Testing a local energy checked on a grid for a Coulomb-plus-quartic potential on the half-line

(a) A particle on the half-line x > 0, with ψ(0) = 0, has H = −d²/dx² + V with V = x⁴/2 − 6/x (ħ²/2m = 1). E₀ is its lowest energy. Writing ψ = xf(x) makes f a radial function in 3 dimensions, with ∇²f = f″ + 2f′/x and weight x². Let C be the least value of Hξ/ξ at x = 1/2, 1 and 2, where ξ > 0 stands for f and has −ξ′/ξ = 2. Prove or refute the claim E₀ ≥ C.
(b) As in (a), with V = x⁴/2 − 10/x and −ξ′/ξ = x²/2 + 2.
(c) As in (a), with V = x⁴/2 − 16/x and −ξ′/ξ = 5 − x².

Bounds are rounded outwards (lower ones down, upper ones up), and in the proof C is rounded towards E₀. Gaps and percentages come from the rounded numbers as printed.

(a) The local energy is x⁴/2 − 6/x + 4/x − 4 = x⁴/2 − 4 − 2/x, with the values
  x = 1/2: 1/32 − 4 − 4 = −255/32
  x = 1: 1/2 − 4 − 2 = −11/2
  x = 2: 8 − 4 − 1 = 3
so C = −255/32 > −7.969. But at x = 1/6 it is 1/2592 − 4 − 12 = −41471/2592, which is lower, so Barta's inequality with ξ does not give C.

The state f = e^(−ax) has ⟨xⁿ⁺¹⟩/⟨xⁿ⟩ = (n + 3)/(2a), and kinetic energy a². So ⟨H⟩ = a² + 45/(4a⁴) − 6a, which has a minimum near a = 3.08, and a = 3 gives E₀ ≤ 9 + 5/36 − 18 = −319/36 < −8.861. That is less than C, so the claim is false.

A valid lower bound. For real W(x), integrating ‖f′ + Wf‖² by parts gives H = A†A + U, with A = d/dx + W and U = V + div W − W², where div W = W′ + 2W/x (it is enough to treat f that vanish near x = 0). As A†A ≥ 0, E₀ ≥ inf U, and a number lies under U if the difference can be written with no negative term. With W = a, U = x⁴/2 − a² + (2a − 6)/x, and inf U is largest near a = 3.00. For W = 3,
  div W = 6/x and W² = 9
  U = x⁴/2 − 9
  U + 9 = x⁴/2 ≥ 0
so E₀ ≥ −9.

So −9.000 ≤ E₀ ≤ −8.861, a gap of 1.5% of the kinetic energy (9.41). Numerically (uncertified) E₀ ≈ −8.8809. On the same scale the lower bound misses it by 1.3%, and the upper by 0.21%. C ≈ −7.9688 lies above the numerical E₀ by 9.7% of that scale.

(b) The local energy is x⁴/2 − 10/x + (2x + 4/x) − (x⁴/4 + 2x² + 4) = x⁴/4 − 2x² + 2x − 4 − 6/x, with the values
  x = 1/2: 1/64 − 1/2 + 1 − 4 − 12 = −991/64
  x = 1: 1/4 − 2 + 2 − 4 − 6 = −39/4
  x = 2: 4 − 8 + 4 − 4 − 3 = −7
so C = −991/64 > −15.4844. But at x = 1/6 it is 1/5184 − 1/18 + 1/3 − 4 − 36 = −205919/5184, which is lower, so Barta's inequality with ξ does not give C.

The state f = e^(−ax) has ⟨xⁿ⁺¹⟩/⟨xⁿ⟩ = (n + 3)/(2a), and kinetic energy a². So ⟨H⟩ = a² + 45/(4a⁴) − 10a, which has a minimum near a = 5.01, and a = 5 gives E₀ ≤ 25 + 9/500 − 50 = −12491/500 = −24.982. That is less than C, so the claim is false.

A valid lower bound. With W = a, U = x⁴/2 − a² + (2a − 10)/x, and inf U is largest near a = 5.00. For W = 5,
  div W = 10/x and W² = 25
  U = x⁴/2 − 25
  U + 25 = x⁴/2 ≥ 0
so E₀ ≥ −25.

So −25.0000 ≤ E₀ ≤ −24.9820, a gap of 0.072% of the kinetic energy (25.1). Numerically (uncertified) E₀ ≈ −24.98221. On the same scale the lower bound misses it by 0.071%, and the upper by 0.00084%. C ≈ −15.48438 lies above the numerical E₀ by 38% of that scale.

(c) The local energy is x⁴/2 − 16/x + (10/x − 4x) − (x⁴ − 10x² + 25) = −x⁴/2 + 10x² − 4x − 25 − 6/x, with the values
  x = 1/2: −1/32 + 5/2 − 2 − 25 − 12 = −1169/32
  x = 1: −1/2 + 10 − 4 − 25 − 6 = −51/2
  x = 2: −8 + 40 − 8 − 25 − 3 = −4
so C = −1169/32 = −36.53125. But at x = 1/8 it is −1/8192 + 5/32 − 1/2 − 25 − 48 = −600833/8192, which is lower, so Barta's inequality with ξ does not give C.

The state f = e^(−ax) has ⟨xⁿ⁺¹⟩/⟨xⁿ⟩ = (n + 3)/(2a), and kinetic energy a². So ⟨H⟩ = a² + 45/(4a⁴) − 16a, which has a minimum near a = 8.00, and a = 8 gives E₀ ≤ 64 + 45/16384 − 128 < −63.99725. That is less than C, so the claim is false.

A valid lower bound. With W = a, U = x⁴/2 − a² + (2a − 16)/x, and inf U is largest near a = 8.00. For W = 8,
  div W = 16/x and W² = 64
  U = x⁴/2 − 64
  U + 64 = x⁴/2 ≥ 0
so E₀ ≥ −64.

So −64.00000 ≤ E₀ ≤ −63.99725, a gap of 0.0043% of the kinetic energy (64.0). Numerically (uncertified) E₀ ≈ −63.997255. On the same scale the lower bound misses it by 0.0043%, and the upper by under 0.0001%. C = −36.53125 lies above the numerical E₀ by 43% of that scale.